Five particles with springs and a Gaussian core: the lowest level of each permutation symmetry

Five particles of equal mass move in the three-dimensional continuum at zero total momentum, with H = Σpᵢ²/2m + Σv(rᵢⱼ) over 10 pairs and v(r) = r² + 8 exp(−(r/0.5)²). Units are ħ = m = 1. Functions of their positions are sorted by Young diagrams, from the symmetric [5] to the antisymmetric [1,1,1,1,1]. Bound the bottom E of the spectrum for each diagram. Which orderings follow?

Bounds and ranges are rounded outwards (lower ends down, upper ends up). Gaps come from the printed numbers.

Pairs. At zero total momentum H is the sum over pairs of ap² + v with a = 2/5 (Hall–Post), so an even pair is above that operator's lowest even level, and an odd pair above its lowest odd one. These are at least 2.633 and 3.418. On average, even pairs outnumber odd ones by the diagram's content, Σ(column − row).
Stars. H is also half the sum, over each choice of a central particle, of the others moving independently around it in ap² + v with a = 1/4 (Lévy-Leblond). They must fill its levels as if each column of the diagram were one kind of fermion. Let Fₙ be the sum of the lowest n states; labels such as 1p count the levels within a partial wave. A column of length n then contributes [(5 − n)Fₙ + nFₙ₋₁]/2. The lowest states are at or above 2.324 (1s) and 2.845 (1p ×3).
diagram | content | even, odd pairs | pairs: E ≥
[5] | 10 | 10, 0 | 26.33
[4,1] | 5 | 7.5, 2.5 | 28.29
[3,2] | 2 | 6, 4 | 29.47
[3,1,1] | 0 | 5, 5 | 30.25
[2,2,1] | −2 | 4, 6 | 31.04
[2,1,1,1] | −5 | 2.5, 7.5 | 32.21
[1,1,1,1,1] | −10 | 0, 10 | 34.18
Stars beat pairs for none of these; for [1,1,1,1,1] they give 2.5 F₄ ≥ 27.14.

Upper bounds come from one determinant for each column, a product that has exactly that symmetry because the columns fill nested sets of oscillator orbitals, the lowest being exp(−r²/2s), filled in the order x, y, z, xx, xy, xz, yy, …. With Q quanta, their internal kinetic energy is (Q + 6)/2s, and their potential energy is a sum of Talmi integrals Iₖ, the means of v in the densities r²ᵏ exp(−r²/2s). As v is convex in r², any tangent α + λr² lies below it, and that solvable problem bounds E from the same side (envelope theory). The gap to the best lower bound is relative to the trial state's kinetic energy.
diagram | Q | ⟨V⟩ | s | E ≤ | envelope: E ≥ | gap
[5] | 0 | 10I₀ | 0.493 | 28.16 | 20.12 | 30%
[4,1] | 1 | (15/2)I₀ + (5/2)I₁ | 0.45 | 30.06 | 22.83 | 23%
[3,2] | 2 | (23/4)I₀ + (7/2)I₁ + (3/4)I₂ | 0.42 | 32.12 | 25.71 | 28%
[3,1,1] | 2 | 5I₀ + 5I₁ | 0.417 | 31.73 | 25.71 | 15%
[2,2,1] | 3 | (7/2)I₀ + (11/2)I₁ + I₂ | 0.394 | 33.77 | 28.69 | 24%
[2,1,1,1] | 3 | (5/2)I₀ + (15/2)I₁ | 0.39 | 33.23 | 28.69 | 8.8%
[1,1,1,1,1] | 5 | (81/8)I₁ − (11/4)I₂ + (21/8)I₃ | 0.362 | 37.67 | 34.85 | 19%

What follows. The bounds order 16 of the 21 pairs of diagrams, through chains of these steps: [5] is below [4,1] and [3,2]; [4,1] is below [3,1,1] and [2,2,1]; [3,2] and [3,1,1] are below [2,1,1,1]; [2,2,1] and [2,1,1,1] are below [1,1,1,1,1]. The step from [5] to [4,1] costs between 0.13 and 3.8.